Bazley's bounds for two electrons on a ring

Two spin-polarized electrons on a ring have H = ½(p₁² + p₂²) + V, with V = 0.5/r along the chord r, for unit radius. For a radius of 0.5 bohr the energy is E/0.25 hartree. E is the lowest level with total angular momentum 1.

Bounds are rounded outwards (lower ones down, upper ones up). Gaps and other percentages come from the printed numbers.

Write the state as f(r) times the free state with momenta 0 and 1. On f, H = 1/2 + K + V, and means ⟨…⟩ have the weight r²/(4 − r²)^(1/2) on [0, 2]. Here Krᵏ = ¼k(k + 2) rᵏ − k(k + 1) rᵏ⁻², so Kr² = −6 + 2r² and Kr⁴ = −20r² + 6r⁴. ⟨Krᵏ⟩ = 0 and ⟨r⟩ = μ = (16/3)/π ≈ 1.697653 give ⟨r⁻¹⟩ = (3/8)μ, ⟨r²⟩ = 3, ⟨r³⟩ = (16/5)μ, ⟨r⁴⟩ = 10, ⟨r⁵⟩ = (384/35)μ, ⟨r⁶⟩ = 35, ⟨r⁷⟩ = (4096/105)μ, ⟨r⁸⟩ = 126 and ⟨r⁹⟩ = (32768/231)μ.

K has eigenfunctions f₀ = 1, f₁ = 1 − (1/3)r² and f₂ = 1 − r² + (1/5)r⁴, at 0, 2 and 6, and ⟨f₁²⟩ = ⟨1 − (2/3)r² + (1/9)r⁴⟩ = 1 − 2 + 10/9 = 1/9 and ⟨f₂²⟩ = ⟨1 − 2r² + (7/5)r⁴ − (2/5)r⁶ + (1/25)r⁸⟩ = 1 − 6 + 14 − 14 + 126/25 = 1/25. If P projects on the first n, Schwarz's inequality gives Bazley's V ≥ P(PV⁻¹P)⁻¹P. K plus this smaller operator is an n × n matrix with all other levels untouched, so its levels are lower bounds. V⁻¹ = r/0.5 needs
⟨f₀|r|f₀⟩ = ⟨r⟩ = μ
⟨f₀|r|f₁⟩ = ⟨r − (1/3)r³⟩ = μ − (16/15)μ = −(1/15)μ
⟨f₁|r|f₁⟩ = ⟨r − (2/3)r³ + (1/9)r⁵⟩ = μ − (32/15)μ + (128/105)μ = (3/35)μ
⟨f₀|r|f₂⟩ = ⟨r − r³ + (1/5)r⁵⟩ = μ − (16/5)μ + (384/175)μ = −(1/175)μ
⟨f₁|r|f₂⟩ = ⟨r − (4/3)r³ + (8/15)r⁵ − (1/15)r⁷⟩ = μ − (64/15)μ + (1024/175)μ − (4096/1575)μ = −(1/63)μ
⟨f₂|r|f₂⟩ = ⟨r − 2r³ + (7/5)r⁵ − (2/5)r⁷ + (1/25)r⁹⟩ = μ − (32/5)μ + (384/25)μ − (8192/525)μ + (32768/5775)μ = (1/33)μ.
Normalized, V⁻¹ ≈ [[3.395, −0.6791, −0.09701], [−0.6791, 2.619, −0.8084], [−0.09701, −0.8084, 2.572]], which is inverted before rounding.
n = 1 gives the level 0.5/(μ) ≈ 0.295 < 2, so E − 1/2 ≥ 0.294.
For n = 2, inverting and adding K gives [[0.311, 0.081], [0.081, 2.403]], with lowest eigenvalue 1.357 − √(1.046² + 0.081²) ≈ 0.308 < 6, so E − 1/2 ≥ 0.307.
For n = 3, inverting and adding K gives [[0.3146, 0.0944, 0.0415], [0.0944, 2.4511, 0.1453], [0.0415, 0.1453, 6.4360]], with lowest eigenvalue 0.310 < 12, so E − 1/2 ≥ 0.310.

From above, ⟨1/r − (1/3)r⟩ = (3/8)μ − (1/3)μ = (1/24)μ and ⟨1/r − (2/3)r + (1/9)r³⟩ = (3/8)μ − (2/3)μ + (16/45)μ = (23/360)μ give the Ritz matrix [[0.318, 0.106], [0.106, 2.488]], with lowest eigenvalue 1.403 − √(1.085² + 0.106²) ≈ 0.313. Here are the bounds on E − 1/2, with gaps relative to V's shift of this level, about 0.313.
n | lower | upper | gap
1 | 0.294 | 0.319 | 8.0%
2 | 0.3075 | 0.3132 | 1.8%
4 | 0.3112 | 0.3126 | 0.45%
8 | 0.31216 | 0.31251 | 0.11%
16 | 0.312416 | 0.312502 | 0.027%
32 | 0.312479 | 0.312501 | 0.0070%
The last step divides the gap by 0.027/0.0070 ≈ 3.9 ≈ 2^2.0, and 95% of the rest is the lower bound's, measured from the middle of the final enclosure. Even functions miss the cusp f′(0)/f(0) = 1/4. Inner projections and Rayleigh–Ritz on 6 powers of r, odd ones included (20 ms), give 0.31249999987 ≤ E − 1/2 ≤ 0.31250000001. Altogether 0.81249999987 ≤ E ≤ 0.81250000001.